A moment hierarchy for Cr₁₀ as an open chain of 10

All 10 sites are Cr³⁺ (s = 3/2). H = Σ J Sᵢ·Sⱼ over 9 bonds (model values, cm⁻¹):
J = 12 on 1–2, 2–3, 3–4, 4–5, 5–6, 6–7, 7–8, 8–9, 9–10
It has 1,048,576 states and 2 site symmetries. Enclose its ground-state energy E₀.

Bounds are rounded outwards (lower ones down, upper ones up). Gaps and percentages come from the printed bounds.

Luttinger–Tisza. As a matrix, J + diag(μ) ⪰ 0 for μ = 12 on {1,10} and 24 on {2…9}. Then H + ½Σ μSᵢ² is a sum of squares, and E₀ ≥ −½Σ μ s(s+1) = −½(2×12×3.75 + 8×24×3.75) ≥ −405.00. With s² instead, unentangled states have ⟨H⟩ ≥ −243.00.

Or split H into solvable pieces and their symmetry images, and add up the minima. S(A) sums the spins on the sites A:
  12 S₂·S(1,3) ≥ −12×(3/2)×(3 + 1) = −72; likewise S₉·S(8,10)
  12 S₄·S(3,5) ≥ −12×(3/2)×(3 + 1) = −72; likewise S₇·S(6,8)
  12 S₅·S₆ ≥ −12×(3/2)×(3/2 + 1) = −45
So E₀ ≥ −2×72 − 2×72 − 45 = −333. Luttinger–Tisza's optimum would make 12 S₂·S(1,3) ≈ −90, below its minimum.

From above, couple spins of sizes a and b to c (a ⊗ b → c), step by step. In a coupled state Sᵢ acts as gᵢS(A) (projection theorem), with g = 1 at first. Joining A to B adds the energy K times the product S(A)·S(B), where K = Σ J gᵢgⱼ over the bonds between them:
  Align S(1,3) to 3: g = 1/2.
  Align S(8,10) to 3: g = 1/2.
  S(8,10) with S₉, 3 ⊗ 3/2 → 3/2: product (3.75 − 12 − 3.75)/2 = −6, K = 2×12×(1/2) = 12, energy −72; g scales by (12 − 6)/3.75 = 8/5 and −3/5.
  S(1,3) with S₂, 3 ⊗ 3/2 → 3/2: product (3.75 − 12 − 3.75)/2 = −6, K = 2×12×(1/2) = 12, energy −72; g scales by (12 − 6)/3.75 = 8/5 and −3/5.
  S₆ with S(8,9,10), 3/2 ⊗ 3/2 → 3: product (12 − 3.75 − 3.75)/2 = 2.25, K = 0, energy 0; g scales by 1/2 and 1/2.
  S(6,8,9,10) with S₇, 3 ⊗ 3/2 → 3/2: product (3.75 − 12 − 3.75)/2 = −6, K = 12×(1/2) + 12×(2/5) = 10.8, energy −64.8; g scales by (12 − 6)/3.75 = 8/5 and −3/5.
  S(1,2,3) with S₅, 3/2 ⊗ 3/2 → 3: product (12 − 3.75 − 3.75)/2 = 2.25, K = 0, energy 0; g scales by 1/2 and 1/2.
  S(1,2,3,5) with S(6…10), 3 ⊗ 3/2 → 3/2: product (3.75 − 12 − 3.75)/2 = −6, K = 12×(1/2)×(4/5) = 4.8, energy −28.8; g scales by (12 − 6)/3.75 = 8/5 and −3/5.
  S(1,2,3,5…10) with S₄, 3/2 ⊗ 3/2 → 0: product (0 − 3.75 − 3.75)/2 = −3.75, K = 12×(16/25) + 12×(4/5) = 17.28, energy −64.8.
So E₀ ≤ −2×72 − 2×64.8 − 28.8 = −302.4, with S = 0.

Matrix-product states of spin 0 keeping 10 and 30 multiplets (0.7 s) certify E₀ ≤ −312.06 and −312.06. From below, minimize ⟨H⟩ over moments that obey ⟨O†O⟩ ≥ 0 for O in a growing span of operators, and two commutator conditions that any ground state meets. Quadratics are Sᵢ·Sⱼ, Sᵢ×Sⱼ and the symmetric traceless tensors SᵢᵃSⱼᵇ (also with i = j). Gaps are relative to the best trial energy, −312.06:
  the identity and the 10 spins, which is Luttinger–Tisza with the best μ (25 moments, <0.1 s): E₀ ≥ −405.00, gap 30%
  + quadratics on the 9 bonds (138 moments, <0.1 s): E₀ ≥ −317.17, gap 1.6%
  + quadratics on 17 pairs within distance 2 (266 moments, 0.2 s): E₀ ≥ −315.37, gap 1.1%
  + quadratics on all 45 pairs (560 moments, 1 s): E₀ ≥ −313.72, gap 0.53%
  + ⟨[H, Sᵢ·Sⱼ×Sₖ]⟩ = 0 (560 moments, 1 s): E₀ ≥ −313.53, gap 0.47%
  + ⟨[O†, [H, O]]⟩ ≥ 0 (560 moments, 3 s): E₀ ≥ −313.14, gap 0.35%
  + Sᵢ(Sⱼ·Sₖ) and Sᵢ·Sⱼ×Sₖ on connected sites (948 moments, 4 s): E₀ ≥ −312.32, gap 0.083%
So −31.232 ≤ E₀/10 ≤ −31.206. Entanglement gains at least −243 + 312.06 = 69.06 cm⁻¹, and the enclosure's width, 0.26, is 0.38% of that.

The quadratics gain 91.28 in reaching −313.72. That bound falls to −318.43 (5% of the gain lost) without Sᵢ·Sⱼ, falls to −361.76 (53% of the gain lost) without Sᵢ×Sⱼ and falls to −313.86 (under 1% of the gain lost) without the tensors.

Uncertified mean ⟨Sᵢ·Sⱼ⟩ in the last relaxation (trial state in brackets), for 19 of the 45 pairs:
  distance 1: −3.19 (−3.19) on 2 pairs like 1–2, −2.69 (−2.68) on 2 pairs like 2–3, −2.92 (−2.92) on 2 pairs like 3–4, −2.77 (−2.77) on 2 pairs like 4–5, −2.90 (−2.89) on 5–6
  distance 2: 2.09 (2.10) on 2 pairs like 1–3, 1.87 (1.87) on 2 pairs like 2–4
  distance 3: −1.99 (−2.00) on 2 pairs like 1–4
  distance 4: 1.66 (1.68) on 2 pairs like 1–5
  distance 5: −1.68 (−1.70) on 2 pairs like 1–6
The pieces' gap of 6.7% arises as the trial state's unrounded correlations give 12 S₂·S(1,3) ≈ −70.5 against −72, 12 S₄·S(3,5) ≈ −68.2 against −72 and 12 S₅·S₆ ≈ −35 against −45.

With ⟨H⟩ at most the trial energy, quadratics and commutators certify that in any ground state ⟨Sᵢ·Sⱼ⟩, averaged over the 2 pairs like 2–3, is in [−2.78, −2.56], below the unentangled limit −2.25. Likewise S(S+1) ≤ 1.6, so the total spin is 0. As no loop is frustrated, Lieb–Mattis agrees.